Weighted clusters for a compass–Heisenberg-type model on the pyrochlore lattice, K = −1, J = 1

Spins 1/2 with Pauli matrices σ = (X, Y, Z) sit on the infinite pyrochlore lattice (corner-sharing tetrahedra). Its 3D cell has four sites (A1 to A4), and A2(0,0,−1) is A2 shifted by (0,0,−1) cells. Each cell's twelve bonds are equivalent, with K = −1: x-bonds A1–A2, A1–A3, A1–A4, A2–A3, A2–A4, A3–A4; y-bonds A1–A2(0,0,−1), A1–A3(1,0,0), A1–A4(0,1,0), A2–A3(1,0,1), A2–A4(0,1,1), A3–A4(−1,1,0).
H = Σ K σᵞᵢσᵞⱼ + J Σ σᵢ·σⱼ counts each bond once, with J = 1. Here γ is the bond's own axis. Bound the ground-state energy per site, e.

Bounds are rounded outwards (lower ones down, upper ones up). Unless stated otherwise, gaps and percentages come from the printed numbers.

Let k be the mean of ⟨σᵞσᵞ⟩ over the bonds and c that of ⟨σ·σ⟩ over the bonds. Then e = −3k + 3c. A symmetry that permutes the bonds' axes permutes X, Y and Z with them, by a rotation that includes time reversal if the permutation is odd. One bond is diagonal in Bell states, with levels −2, 2, 0, 0. Term by term, e ≥ −3 × 2 = −6.0000.

Any state bounds e from above. These repeat a unit along the given cell vectors, perhaps with commuting or disjoint gates on top, so that interval arithmetic can evaluate them on the infinite lattice.
optimized unit | repeated by | e ≤
four unentangled spins | (1,0,0) (0,1,0) (0,0,1) | −1 + 10⁻⁶
four spins with 12 commuting gates exp(−iθSᶻSᶻ), one a bond, in local axes | (1,0,0) (0,1,0) (0,0,1) | −1.2931
one 16-site cluster | (1,0,2) (1,0,0) (1,−2,0) | −1.2181
one 16-site cluster joined by three 4-site gates | (1,1,1) (1,0,2) (1,−1,−1) | −1.3252

For Anderson's cluster bound, spread one cell's total couplings, −12 for k and 12 for c, over the matching terms in a cluster, to make an operator W. Averaged over its symmetry copies, ⟨W⟩ = 4e in the ground state, so e ≥ λ/4 for its lowest eigenvalue λ. The weights can be tuned, and other terms added with weights that cancel over equivalent places, since neither changes that average. These are six of 42 clusters tried with tuned weights, each the best trade-off of bound and simplicity in its size range, except II, picked as a weaker contrast:
I, A1 with four of its six neighbours: A1, A2(0,0,−1), A3(1,0,0), A4(0,1,0), A2
II, a hexagon: A1, A2, A3(1,0,1), A1(1,0,1), A2(1,0,0), A3(1,0,0)
III, A1 with its six neighbours: A1, A2, A3, A4, A2(0,0,−1), A3(1,0,0), A4(0,1,0)
IV, A1 with its six neighbours and one further site: A1, A2(0,0,−1), A3(1,0,0), A4(0,1,0), A2, A3, A4, A1(0,0,−1)
V, a bond with its eight neighbours: A1, A2, A3, A4, A1(0,0,1), A2(0,0,−1), A3(1,0,0), A4(0,1,0), A3(1,0,1), A4(0,1,1)
VI, A1 with its six neighbours and six further sites: A1, A2(0,0,−1), A3(1,0,0), A4(0,1,0), A2, A3, A4, A1(0,0,−1), A3(0,0,−1), A4(0,0,−1), A1(0,0,1), A3(1,0,1), A4(0,1,1)

The table has certified lower bounds on e, with the number of free weights in brackets. The gap is from a row's best bound to the best trial state's energy, relative to that energy's magnitude, 1.3252.
cluster | sites | bonds | equal weights | tuned weights | added pair terms | added four-site terms | gap | seconds
I | 5 | 7 | −2.0281 | −1.8950 (8) | −1.8852 (18) | −1.8828 (27) | 42% | 0.1
II | 6 | 6 | −3.8558 | none free | none free | none free | 191% | 0.1
III | 7 | 12 | −1.6831 | −1.5495 (2) | −1.5366 (4) | −1.5285 (7) | 15% | 0.3
IV | 8 | 13 | −1.9334 | −1.5495 (16) | −1.5366 (49) | not run | 16% | 0.8
V | 10 | 18 | −1.7297 | −1.5405 (12) | −1.5267 (36) | not run | 15% | 3
VI | 13 | 24 | −1.6612 | −1.5189 (14) | −1.5095 (52)* | not run | 14% | 74
A * marks a search that stopped early. On VI, tuned weights close 42% of the gap from −1.6612 and added pair terms 2.8%. The 5 sites of I beat the 6 of II by 1.973.

Number the sites of VI from 1 to 13. Each row's terms share its weight evenly.
for | terms | equal weight | mean in a ground state of that W | tuned weight
k | 1–2, 1–5 | −1 | −0.391 | −2.07
k | 1–3, 1–4, 1–6, 1–7 | −2 | 0.000 | −2.97
k | 2–3, 2–4, 5–6, 5–7 | −2 | 0.000 | −2.46
k | 2–8, 5–11 | −1 | −0.183 | −0.86
k | 2–9, 2–10, 5–12, 5–13 | −2 | −0.252 | −1.72
k | 3–4, 6–7 | −1 | −1.000 | −0.87
k | 8–9, 8–10, 11–12, 11–13 | −2 | −0.366 | −0.7
k | 9–10, 12–13 | −1 | −0.267 | −0.35
c | 1–2, 1–5 | 1 | −1.480 | 2.14
c | 1–3, 1–4, 1–6, 1–7 | 2 | 0.000 | 2.98
c | 2–3, 2–4, 5–6, 5–7 | 2 | 0.000 | 2.52
c | 2–8, 5–11 | 1 | −0.599 | 0.86
c | 2–9, 2–10, 5–12, 5–13 | 2 | −0.822 | 1.72
c | 3–4, 6–7 | 1 | −3.000 | 0.76
c | 8–9, 8–10, 11–12, 11–13 | 2 | −1.099 | 0.68
c | 9–10, 12–13 | 1 | −0.802 | 0.34
Equal weights let c be −3.000 on 3–4 but 0.000 on the equivalent 2–3. Tuning gives these two terms the weights 0.38 and 0.63, and both means become −0.722 in a mixture of the tuned W's lowest states. With these rounded weights, interval Cholesky factorization proves W ≥ −6.0772, so e ≥ −1.5193. The table's −1.5189 comes from a separate certificate, with the weights tuned to seven decimals.

That optimum still tells apart operators that the lattice makes equivalent. Added terms equalize the sets (a), (b) and (c) in turn, each the best of up to four tried, using 19 of the 38 further free weights.
set | added terms | mean just before its turn | weight
(a) | Z₁Z₂, Z₁Z₅ | −0.265 | −0.159
(a) | Z₁Z₃, Z₁Z₄, Z₁Z₆, Z₁Z₇ | −0.298 | −0.062
(a) | Z₂Z₃, Z₂Z₄, Z₅Z₆, Z₅Z₇ | −0.294 | 0.348
(a) | Z₂Z₈, Z₅Z₁₁ | −0.311 | −0.132
(a) | Z₂Z₉, Z₂Z₁₀, Z₅Z₁₂, Z₅Z₁₃ | −0.311 | −0.339
(a) | Z₃Z₄, Z₆Z₇ | −0.192 | 0.234
(a) | Z₈Z₉, Z₈Z₁₀, Z₁₁Z₁₂, Z₁₁Z₁₃ | −0.203 | 0.068
(a) | Z₉Z₁₀, Z₁₂Z₁₃ | −0.202 | 0.042
(b) | Z₁Z₉, Z₁Z₁₀, Z₁Z₁₂, Z₁Z₁₃ | 0.062 | −0.136
(b) | Z₂Z₆, Z₂Z₇, Z₃Z₅, Z₄Z₅ | 0.150 | 0.067
(b) | Z₃Z₇, Z₄Z₆ | 0.138 | −0.001
(b) | Z₃Z₈, Z₄Z₈, Z₆Z₁₁, Z₇Z₁₁ | 0.087 | 0.089
(b) | Z₃Z₁₀, Z₆Z₁₃, Z₄Z₉, Z₇Z₁₂ | 0.076 | −0.019
(c) | X₁X₉, X₁X₁₀, Y₁Y₁₂, Y₁Y₁₃ | 0.029 | −0.228
(c) | X₁X₁₂, X₁X₁₃, Y₁Y₉, Y₁Y₁₀ | 0.062 | −0.03
(c) | X₂X₆, X₂X₇, Y₃Y₅, Y₄Y₅ | 0.059 | 0.132
(c) | X₃X₅, X₄X₅, Y₂Y₆, Y₂Y₇ | 0.066 | 0.113
(c) | X₃X₇, X₄X₆, Y₃Y₇, Y₄Y₆ | 0.048 | 0.002
(c) | X₃X₈, X₄X₈, Y₆Y₁₁, Y₇Y₁₁ | 0.087 | 0.1
(c) | X₆X₁₁, X₇X₁₁, Y₃Y₈, Y₄Y₈ | 0.058 | 0.005
(c) | X₃X₁₀, X₄X₉, Y₆Y₁₃, Y₇Y₁₂ | 0.050 | −0.041
(c) | X₆X₁₃, X₇X₁₂, Y₃Y₁₀, Y₄Y₉ | −0.005 | −0.053
The 16 earlier weights are now −2.125, −3.063, −2.739, −0.813, −1.738, −0.762, −0.516, −0.244, 2.13, 2.919, 2.563, 0.959, 1.898, 0.688, 0.571, 0.272. With this rounding, W ≥ −6.0456, so e ≥ −1.5114, a gain of 0.0079. With unrounded weights, the three steps bring 88%, 7% and 5% of the gain. The table's −1.5095 comes from a separate certificate, with all 52 free weights tuned to seven decimals.

The best lower bound is the table's entry for VI with added pair terms, whose certificate isn't printed. So −1.5095 ≤ e ≤ −1.3252, which is 0.3252 to 0.5095 below the unentangled state's −1. Diagonalizing 16 sites with periods (1,1,1) (1,−1,1) (1,−1,−1) gives an uncertified −1.4930.
uncertified mean | optimum of cluster VI | best trial state | difference × coefficient in e
k | −0.2181 | −0.1431 | −0.2250
c | −0.7210 | −0.5849 | 0.4083
The last column adds up to 0.1833, which differs from cluster VI's gap of 0.1843 as its optimum's means are only approximate.

Retuning cluster V, without added terms, at other values of J gives these bounds, beside its uncertified means:
J | e ≥ | k | c
0.25 | −1.4497 | 0.59 | 0.45
0.75 | −1.0089 | −0.15 | −0.64
1.25 | −2.0929 | −0.23 | −0.74
1.5 | −2.6498 | −0.23 | −0.74
2 | −3.7687 | −0.24 | −0.75
Used as a trial state at another J, the original ground state has energy e + (3c)(J − 1), which can't be below that row's bound. Since e ≤ −1.3252, J = 2 gives c ≥ (−3.7687 + 1.3252)/3 ≥ −0.815 and J = 0.75 gives c ≤ (−1.0089 + 1.3252)/(−0.75) ≤ −0.421.